Thermal correlation of the spin-½ Heisenberg ferromagnet on the triangular tube at T = 8

The infinite triangular tube has sites A, B and C in each cell (x). The bonds are A–A(1), A–B, A–C, B–B(1), B–C, C–C(1) and their translates, where a bare letter means cell 0. Each site has Pauli matrices σ = (X, Y, Z), and H is the sum of −σᵢ·σⱼ over bonds. Bound ⟨Z₁Z₂⟩, where spin 1 is on A and spin 2 is on A(1), in any equilibrium state at temperature T = 8 that has all of H's symmetries.

Bounds are rounded outwards (lower ones down, upper ones up), unless marked "about". Gaps come from the printed numbers.

In equilibrium no local operator a can lower the free energy, which gives the energy–entropy balance ⟨a†[H,a]⟩/T ≥ ⟨a†a⟩ ln(⟨a†a⟩/⟨aa†⟩). The right side is convex, and so at least its tangent (1 + t)⟨a†a⟩ − c⟨aa†⟩ whenever c ≥ eᵗ.

Number the nearby sites 3 = A(−1), 4 = B, 5 = C, 6 = A(2), 7 = B(1), 8 = C(1). Then [H, Z₁] = 2iY₁X₂ + 2iY₁X₃ − 2iX₁Y₂ − 2iX₁Y₃ + 2iY₁X₄ − 2iX₁Y₄ + 2iY₁X₅ − 2iX₁Y₅, and so on. Symmetry, with complex conjugation, reduces the averages needed below to m₁ = ⟨Z₁Z₂⟩, m₂ = ⟨Z₁Z₄⟩, m₃ = ⟨Z₂Z₃⟩ and m₄ = ⟨Z₂Z₄⟩. Each inequality is scaled to whole numbers.

For a lower bound:
a = X₁X₂ − Y₁Y₂ has ⟨a†a⟩ = 2 + 2m₁, ⟨aa†⟩ = 2 + 2m₁ and ⟨a†[H,a]⟩ = 16m₁ + 32m₂ + 8m₃ + 16m₄, and with t = 0, c = 1 gives 2m₁ + 4m₂ + m₃ + 2m₄ ≥ 0.
a = X₂ − X₁ − iY₁Z₂ has ⟨a†a⟩ = 3 − 6m₁, ⟨aa†⟩ = 3 + 2m₁ and ⟨a†[H,a]⟩ = −8 + 44m₁ + 32m₂ − 8m₃ − 16m₄, and with t = 1/4, c = 9/7 gives −25 + 436m₁ + 112m₂ − 28m₃ − 56m₄ ≥ 0.
The positive operator (1 − X₁X₄)(1 − Y₁Y₄) gives 1 − 3m₂ ≥ 0.
Added with weights 27, 1, 72, these make 47 + 490m₁ + 4m₂ − m₃ − 2m₄ ≥ 0. As no m exceeds 1 in size, m₁ ≥ −27/245, about −0.110.

For an upper bound:
a = X₁X₂ + Y₁Y₂ + Z₁Z₂ has ⟨a†a⟩ = 3 − 6m₁, ⟨aa†⟩ = 3 − 6m₁ and ⟨a†[H,a]⟩ = 24m₁ + 48m₂ − 24m₃ − 48m₄, and with t = 0, c = 1 gives m₁ + 2m₂ − m₃ − 2m₄ ≥ 0.
a = X₂ − X₁ + iY₁Z₂ − iZ₁Y₂ has ⟨a†a⟩ = 4 + 4m₁, ⟨aa†⟩ = 4 − 12m₁ and ⟨a†[H,a]⟩ = 16 + 40m₁ + 48m₂ + 8m₃ + 16m₄, and with t = 3/2, c = 9/2 gives 10 − 59m₁ + 6m₂ + m₃ + 2m₄ ≥ 0.
The positive operator (1 − X₁X₄)(1 − Y₁Y₄) gives 1 − 3m₂ ≥ 0.
Added with weights 2, 2, 5, these make 25 − 116m₁ + m₂ ≥ 0. As no m exceeds 1 in size, m₁ ≤ 13/58, about 0.224.

Imposing this for every a on k connected sites, at 12 equally spaced t up to ±1.1, with stationarity and positive density matrices on k + 1 sites, is a semidefinite program. Gaps are relative to a 14-site cluster's uncertified 0.11.
k | shapes of k sites | unknown averages | m₁ ≥ | m₁ ≤ | gap | time
1 | 1 | 2 | −0.339 | 0.334 | 612% | 0.09 s
2 | 2 | 4 | −0.004 | 0.184 | 171% | 0.2 s
3 | 3 | 32 | 0.036 | 0.165 | 117% | 1 s

At k = 3, the range is [−0.667, 0.334] without the balance inequalities, [0.016, 0.334] with only the negative t, [0.033, 0.166] with only the positive t, and [0.032, 0.170] with four t up to ±0.9. Leaving out stationarity changes neither end by as much as 0.001. At other temperatures, with the t spaced to suit, it is [0.025, 0.035] at T = 32, [0.037, 0.076] at T = 16, [0.010, 0.281] at T = 4 and [−0.003, 0.334] at T = 2.